A donor in a parabolic wire

The confinement has ω_x = 1 and ω_y = 2. In effective atomic units and without spin, H = ½p² + ½x² + 2y² − 1/r. Enclose E, the lowest level with even parity under x → −x, even parity under y → −y and even parity under z → −z, in the 3D continuum.

Bounds, including intermediate ones, are rounded outwards (lower ones down, upper ones up). Gaps and percentages come from the printed numbers.

Expanded, H = H₀ − 1/r with H₀ = ½p² + ½x² + 2y². Its normal modes have Ω = 1 along x; Ω = 2 along y, and motion along z is free. So its spectrum in the sector starts at E₀ = 1.5.

Dropping the harmonic terms leaves the Coulomb level n = 1, so E ≥ −1/2. Giving 0.315p² to the attraction puts its level n = 1 at −0.5/0.63. Then H₀ − 0.315p² starts at 1.5·√0.37 ≥ 0.912. Together, E ≥ 0.118. From above, the trial function e^(−λr) with nℓ, abs(m) = 1s, 0 has ⟨H⟩ = 0.5λ² − λ + 2.5/λ², and λ = 1.8 gives E ≤ 0.592.

To prove E ≥ ε, show that H − ε has no negative eigenvalue. For a share t of the kinetic energy, write H − ε = [t(p² + λ²)/2 − 1/r] + W. The bracket is diagonal in the Sturmians, which are Coulomb functions with the common exponent λ and ⟨1/r⟩ = 1. Its entries are tλn − 1, with n = radial nodes + ℓ + 1, so only the first few are negative. If W ≥ 0, then W ≥ WP(PWP)⁻¹PW for any projector P (Aronszajn), and with P on a few Sturmians that leaves a finite matrix. For one function φ, with w = ⟨s, Wφ⟩ on each Sturmian s, the determinant changes sign, so that one negative eigenvalue is lifted, if ⟨φ, Wφ⟩ + Σw²/(tλn − 1) < 0. Sturmians left out of a table have w = 0.

Take t = 0.375, λ = 2.2 and ε = 0.277. Then H₀ − 0.1875p² starts at 1.5·√0.625 ≥ 1.1858. That is at least ε + tλ²/2 = 1.1845, so W ≥ 0. For the single Sturmian φ with nℓ, abs(m) = 1s, 0,
  Wφ = [1.375/r − 2.697 + ½x² + 2y²]φ.
The table has each operator's element between s and φ at λ = 1. By scaling, w is their sum with the weights −2.697/2.2 ≈ −1.2259, 0.5/2.2³ ≈ 0.046957 and 2/2.2³ ≈ 0.18783, plus 1.375 for s = φ.
s (nℓ, abs(m)) | overlap | x² | y² | w | tλn − 1 | w²/(tλn − 1)
1s, 0 | 1 | 1 | 1 | 0.3839 | −0.175 | −0.8422
2s, 0 | −√2/2 | −3√2/2 | −3√2/2 | 0.3688 | 0.65 | 0.2093
3s, 0 | 0 | √3 | √3 | 0.4067 | 1.475 | 0.1121
3d, 2 | 0 | 3√2/2 | −3√2/2 | −0.2988 | 1.475 | 0.06053
3d, 0 | 0 | −√6/2 | −√6/2 | −0.2876 | 1.475 | 0.05608
4s, 0 | 0 | −1/2 | −1/2 | −0.1174 | 2.3 | 0.005993
4d, 2 | 0 | −√3/2 | √3/2 | 0.1220 | 2.3 | 0.006471
4d, 0 | 0 | 1/2 | 1/2 | 0.1174 | 2.3 | 0.005993
The last column and ⟨φ, Wφ⟩ = 0.3839 add up to −0.0018 < 0. That lifts the bracket's only negative entry, so E ≥ 0.277.

Now P takes all Sturmians with n ≤ N. The upper bound is Rayleigh–Ritz's in the same shells, with its own λ, and both are checked in interval arithmetic.
N | functions | λ | t | lower | upper | gap/binding | seconds, given λ
1 | 1 | 2.2 | 0.375 | 0.277 | 0.60 | 0.28 | 0.02
2 | 2 | 3 | 0.227 | 0.291 | 0.49 | 0.17 | 0.02
3 | 5 | 2.4 | 0.315 | 0.333 | 0.382 | 0.043 | 0.03
5 | 14 | 3 | 0.217 | 0.3501 | 0.3603 | 0.0089 | 0.03
7 | 30 | 3 | 0.216 | 0.35582 | 0.35713 | 0.0011 | 0.04
10 | 70 | 3 | 0.215 | 0.356592 | 0.356749 | 1.4e-4 | 0.08
14 | 168 | 4 | 0.13 | 0.3566824 | 0.3566916 | 8.0e-6 | 0.1
20 | 440 | 4 | 0.13 | 0.35668915 | 0.35668931 | 1.4e-7 | 0.9
The binding energy obeys 1.14331069 ≤ E₀ − E ≤ 1.14331085, and relative gaps use its lower end. The earlier lower bounds fall short of the best upper one by 75% (free atom), 21% (shared kinetic energy) and 7.0% (one-function projection). For a host like ZnO (mass 0.27, permittivity 8) the energy unit is 115 meV, so this level lies about 131 meV below E₀.

Perturbation theory from −1/2 adds 2.5 at first order, and −1075/48 (ℓ = 0) and −65/6 (ℓ = 2) at second order. Its total, −31.2, is below the best lower bound by 2760% of the binding energy.

Keeping only the lowest angular momenta, at N = 10 and the same λ, with t searched afresh:
max ℓ | its weight in ψ at N = 20 (uncertified) | lower | upper
0 | 0.9568 | 0.313 | 0.47
2 | 0.0402 | 0.3491 | 0.369
4 | 0.0027 | 0.3553 | 0.3584
6 | 2.7e-4 | 0.35638 | 0.35697

The best Ritz function's moments (uncertified), with the first trial's in brackets, are ⟨1/r⟩ ≈ 1.55 (1.80), ⟨x²⟩ ≈ 0.319 (0.309), ⟨y²⟩ ≈ 0.203 (0.309) and ⟨z²⟩ ≈ 0.519 (0.309).

Varying a factor on the confining frequencies:
factor | E₀ | binding at least | at most
0.3 | 0.45 | 0.7995 | 0.7996
0.7 | 1.05 | 1.0215 | 1.0216
1 | 1.5 | 1.1433 | 1.1434
1.4 | 2.1 | 1.2756 | 1.2757

The sector's lowest level of H + gy² is concave in g, and its slope is the mean ⟨y²⟩. So the chords between lower bounds at ±g and E ≤ 0.35668931 enclose that mean.
g | lower at g | lower at −g | mean ≥ | ≤
0.1 | 0.37681948 | 0.33614860 | 0.2013 | 0.2055
0.01 | 0.35872021 | 0.35465400 | 0.20309 | 0.20354
0.002 | 0.35709569 | 0.35628245 | 0.20319 | 0.20343